Relaxation rate of a birth–death process with self-repressed production

A count n = 0, 1, 2, … rises by one at rate b(n) = 8n/(n + 1) + 6/(n + 5) (saturating self-activation + self-repressed production) and falls by one at rate d(n) = n (decay). Bound the generator's gap Δ, with no cut-off on n.

Bounds are rounded outwards (lower ones down, upper ones up), and the constant B in Hardy's inequality is rounded up. Percentages come from the printed bounds.

For any observable f, the differences f(n+1) − f(n) decay under a tridiagonal matrix whose row n is −d(n), a(n) = b(n) + d(n+1), −b(n+1). Constants drop out, so its lowest level is Δ. A positive trial vector with successive ratios v(n) gives Chen's Barta-type bound Δ ≥ inf κ(n), κ = a(n) − d(n)/v(n−1) − b(n+1)v(n).
With v = 1, κ = (n⁴ + 14n³ + 63n² + 42n − 168)/[(n + 5)(n + 6)(n + 1)(n + 2)], and runs −2.8, −4/21, 37/84, 41/60, 0.8, 0.864, …. Its least value is at n = 0, and gives no bound.

From π(n+1)/π(n) = b(n)/d(n+1), the equilibrium π runs 0.0073, 0.0088, 0.022, 0.045, 0.076, 0.108, 0.131, 0.138, 0.130, 0.109, 0.083, 0.058, 0.037, 0.022, 0.012, 0.0064, 0.0031, …, with median 7. Hardy's inequality gives Δ ≥ 1/(4B), where B is the largest product of a tail's probability and the resistance Σ1/(πb) between it and the median. From the unrounded π, the largest on each side are 0.007310 × 151.6 for n ≤ 0 and 0.2249 × 3.186 for n ≥ 10. So Δ ≥ 1/(4 × 1.11) ≥ 0.225.

To force κ ≥ x, take p(n) = b(n+1)v(n) from the pivots p(n) = a(n) − x − b(n)d(n)/p(n−1):
n | b | d | a | p at x = 0.72, rounded down | at 0.73, up
0 | 1.2 | 0 | 2.2 | 1.48 | 1.47
1 | 5 | 1 | 7 | 2.9 | 2.87
2 | 130/21 | 2 | 193/21 | 4.2 | 4.15
3 | 6.75 | 3 | 10.75 | 5.2 | 5.15
4 | 106/15 | 4 | 181/15 | 5.91 | 5.85
5 | 109/15 | 5 | 199/15 | 6.39 | 6.33
6 | 570/77 | 6 | 1109/77 | 6.73 | 6.66
7 | 7.5 | 7 | 15.5 | 6.97 | 6.89
8 | 886/117 | 8 | 1939/117 | 7.16 | 7.06
9 | 267/35 | 9 | 617/35 | 7.31 | 7.18
10 | 422/55 | 10 | 1027/55 | 7.45 | 7.26
11 | 185/24 | 11 | 473/24 | 7.6 | 7.3
12 | 1710/221 | 12 | 4583/221 | 7.8 | 7.29
13 | 163/21 | 13 | 457/21 | – | 7.2
14 | 2218/285 | 14 | 6493/285 | – | 6.92
15 | 7.8 | 15 | 23.8 | – | 6.17
16 | 930/119 | 16 | 2953/119 | – | 3.82
17 | 775/99 | 17 | 2557/99 | – | −9.73
As p(12) ≥ b(13), continue with v = 1. Then κ(13 + j) − 0.72 ≥ (7j⁴ + 462j³ + 11325j² + 120766j + 465840)/[25(j + 14)(j + 18)(j + 15)(j + 19)] ≥ 0, so Δ ≥ 0.72. The pivot −9.73 shows that a finite block has a level at or below 0.73, so Δ ≤ 0.73.

The same two tests, with x optimized:
pivots kept | tail v | Δ ≥ | Δ ≤ | width over the best upper bound | seconds
3 | 1 | none | 1.07 | – | 0.2
7 | 1 | 0.631 | 0.840 | 29% | 0.2
10 | 1 | 0.707 | 0.784 | 11% | 0.2
14 | 1 | 0.7246 | 0.739 | 2.0% | 0.2
17 | 1 | 0.72577 | 0.7279 | 0.29% | 0.3
21 | 1 | 0.725874 | 0.725941 | 0.0092% | 0.2
24 | 1 | 0.725876 | 0.725880 | <0.001% | 0.2

So 0.725876 ≤ Δ ≤ 0.725880, a width of under 0.001% of the upper bound. Hardy reaches 31% of that bound. The test function n has ⟨b⟩/Var n ≈ 7.37/8.58, about 1.18 times that bound (uncertified).